A moment bootstrap for the Hubbard model with correlated hopping on the simple cubic lattice at n = 1/4

Spin-½ electrons move on an infinite three-dimensional lattice. The bond vectors, in the lattice basis, are (1,0,0), (0,1,0), (0,0,1). Each site has six bonds.

  H = Σ_bonds [−t T_ij + κ(X_ij + X_ji)] + Σ_sites U d_i,

with T_ij = Σ_σ (c†_iσ c_jσ + h.c.), n_i = n_i↑ + n_i↓, d_i = n_i↑ n_i↓ and X_ij = Σ_σ (c†_iσ c_jσ + h.c.) n_i,−σ. Here t = 1, κ = 0.8 and U = 2. There are n = 1/4 electrons per site, and e is the ground-state energy per site. Which families of operators raise the lower bound on e most?

Bounds on e are rounded outwards (lower ones down, upper ones up), and a tiny safety margin can shift even round values. Gaps and percentages come from the rounded bounds.

For any operators O_a, the matrix ⟨O_a† O_b⟩ is positive semidefinite. The expectation values (moments) of a ground state averaged over the symmetries of H obey this. So the least energy of all symmetric moments that do, and that have the given density, is a lower bound, which a sum of squares certifies. Sites are named by position, so 100 is the site at (1,0,0). The equation of motion
  [c↑(111), H] = −[c↑(011) + c↑(101) + c↑(110) + c↑(112) + c↑(121) + c↑(211)] + 0.8 n↓(011) c↑(011) + 0.8 n↓(101) c↑(101) + 0.8 n↓(110) c↑(110) + 2 n↓(111) c↑(111) + 0.8 n↓(112) c↑(112) + 0.8 n↓(121) c↑(121) + 0.8 n↓(211) c↑(211) + 0.8 [c†↓(011) + c†↓(101) + c†↓(110) + c†↓(112) + c†↓(121) + c†↓(211)] c↓(111) c↑(111) + 0.4 n(111) [c↑(011) + c↑(101) + c↑(110) + c↑(112) + c↑(121) + c↑(211)] − 0.8(S(111)·σ [c(011) + c(101) + c(110) + c(112) + c(121) + c(211)])↑
suggests which O to try, with S_i the spin at i and σ the Pauli matrices.

Positive density matrices on single bonds, kept throughout, give e ≥ −1.5001. At that optimum the amplitudes g = ⟨c†_i↑ c_j↑⟩ around a site have Σg² = 6 × 0.125² ≈ 0.094, within Pauli's limit ⟨n↑⟩(1 − ⟨n↑⟩) = 0.125 × 0.875 ≈ 0.109. Operators are taken from windows: those of radius 0 to 2, counted in bonds, around the sites 000 001 hold 2, 12 and 38 sites. Taking as O every c_i and c†_i in the largest window gives −1.2409. That optimum has Σg² = 6 × 0.091² ≈ 0.050. The site is empty, spin up, spin down or doubly occupied with probabilities 0.757, 0.118, 0.118 and 0.007, for which Cauchy–Schwarz allows 0.118(√0.757 + √0.007)² ≈ 0.107. Adding b_iσ = (2n_i,−σ − 1)c_iσ gives −1.0586. With windows of radius 0, 1 and 2 this bound is −1.5001, −1.1992 and −1.0586.

Upper bounds come from trial states. Uncorrelated sites, filled at random so as to minimize just the on-site terms, have energy 0. A Hartree–Fock state (local spins up to 0.12, a net spin of 0.12 per site) gives e ≤ −0.7828. Separate rods holding 2/3 of the bonds, in matrix-product states of bond dimension 50, give e ≤ −0.7206. A gap is the distance from a lower bound to −0.7828, relative to the energy 0.7828 gained over the uncorrelated sites.

Each round now tries every remaining family and keeps the best. One-site operators fill the window of radius 2, and the others that of radius 1, which has 15 bonds. Here a pair i, j is a bond; l is two bonds from i; ñ_i = n_i − 1. Adjoints and all spin components are included. The 4-site ρ is the density matrix of the sites 000 001 010 011. A ground state also has ⟨[H, O]⟩ = 0, which is tried for number-conserving O of low degree whose equation needs no new moments. Each entry is the rise of the rounded lower bound, in percent of the distance 0.2758 from −1.0586 to the upper bound, and 0 stands for anything under 0.05.
family | new moments at first | round 1 | round 2 | round 3 | round 4 | round 5 | round 6
{n_i, n_i², S_i, c†_i c_j} | 125 | 0 | 0 | 0 | 0.2 | 0.1 | 0.1
{c_i c_i, c_i c_j} | 44 | 0 | 0 | 0 | 0 | 0 | 0
ñ_i c_j | 75 | 5.8 | 4.0 | 4.1 | kept | kept | kept
S_i c_j | 93 | 17.2 | kept | kept | kept | kept | kept
c†_i c_j c_j | 75 | 0 | 2.1 | 3.6 | 0.5 | kept | kept
S_i S_j | 24 | 0 | 0 | 0 | 0 | 0 | 0
ñ_i b_j | 75 | 5.8 | 2.2 | 1.2 | 0.1 | 0.1 | 0.1
S_i c_l | 248 | 1.4 | 4.6 | kept | kept | kept | kept
4-site ρ | 162 | 0 | 2.3 | 1.3 | 0.5 | 0.4 | kept
⟨[H, O]⟩ = 0 | 0 | no equations | no equations | no equations | no equations | 0.1 | 0.1
Once S_i c_j is in, the gain from S_i c_l grows from 1.4% to 4.6%. Once S_i c_j is in, the gain from 4-site ρ grows from 0% to 2.3%. Most of what c†_i c_j c_j offered in round 3 is also supplied by ñ_i c_j.

In the ladder each row adds to those above it. The last columns are some uncertified means at one optimum. Sums and limits use their unrounded values.
added | moments | largest matrix | seconds for this solve alone | lower bound | gap | d_i | T_ij | X_ij | S_i·S_j | Σg² | its Cauchy–Schwarz limit
bonds only | 10 | 4 | <0.1 | −1.5001 | 92% | 0.000 | 0.500 | 0.000 | 0.000 | 0.094 | 0.094
c_i | 24 | 38 | <0.1 | −1.2409 | 59% | 0.007 | 0.365 | −0.034 | −0.015 | 0.050 | 0.107
b_i | 52 | 76 | 0.2 | −1.0586 | 35% | 0.000 | 0.353 | 0.000 | −0.012 | 0.047 | 0.094
S_i c_j | 145 | 106 | 0.7 | −1.0111 | 29% | 0.0002 | 0.336 | −0.0004 | 0.003 | 0.042 | 0.097
S_i c_l | 454 | 166 | 3 | −0.9984 | 28% | 0.0004 | 0.334 | 0.001 | −0.009 | 0.042 | 0.098
ñ_i c_j | 601 | 196 | 5 | −0.9872 | 26% | 0.001 | 0.332 | 0.002 | −0.008 | 0.041 | 0.099
c†_i c_j c_j | 768 | 226 | 9 | −0.9858 | 26% | 0.0004 | 0.332 | 0.002 | −0.008 | 0.041 | 0.098
4-site ρ | 892 | 226 | 9 | −0.9846 | 26% | 0.0003 | 0.332 | 0.002 | −0.008 | 0.041 | 0.097
{n_i, n_i², S_i, c†_i c_j} | 988 | 226 | 14 | −0.9843 | 26% | 0.0003 | 0.333 | 0.003 | −0.008 | 0.041 | 0.097
all the others at once | 1240 | 256 | 26 | −0.9839 | 26% | 0.0004 | 0.334 | 0.004 | −0.008 | 0.042 | 0.098

From the bound −0.9843 after round 6, leaving out c_i costs 0.0624; S_i c_j costs 0.0517; b_i costs 0.0139; S_i c_l costs 0.0103; c†_i c_j c_j costs 0.0013; 4-site ρ costs 0.0011; ñ_i c_j costs 0.0009; {n_i, n_i², S_i, c†_i c_j} costs 0.0003.

The gap 0.2011 of the best bound splits among the terms of H by the difference of their uncertified means:
term | coefficient per site | mean in the bound | in the best trial state | part of the gap
d_i | 2 | 0.00039 | 0.00137 | 0.002
T_ij | −3 | 0.33406 | 0.26833 | 0.197
X_ij | 4.8 | 0.00366 | 0.00404 | 0.002

Result: −0.9839 ≤ e ≤ −0.7828, a gap of 26%.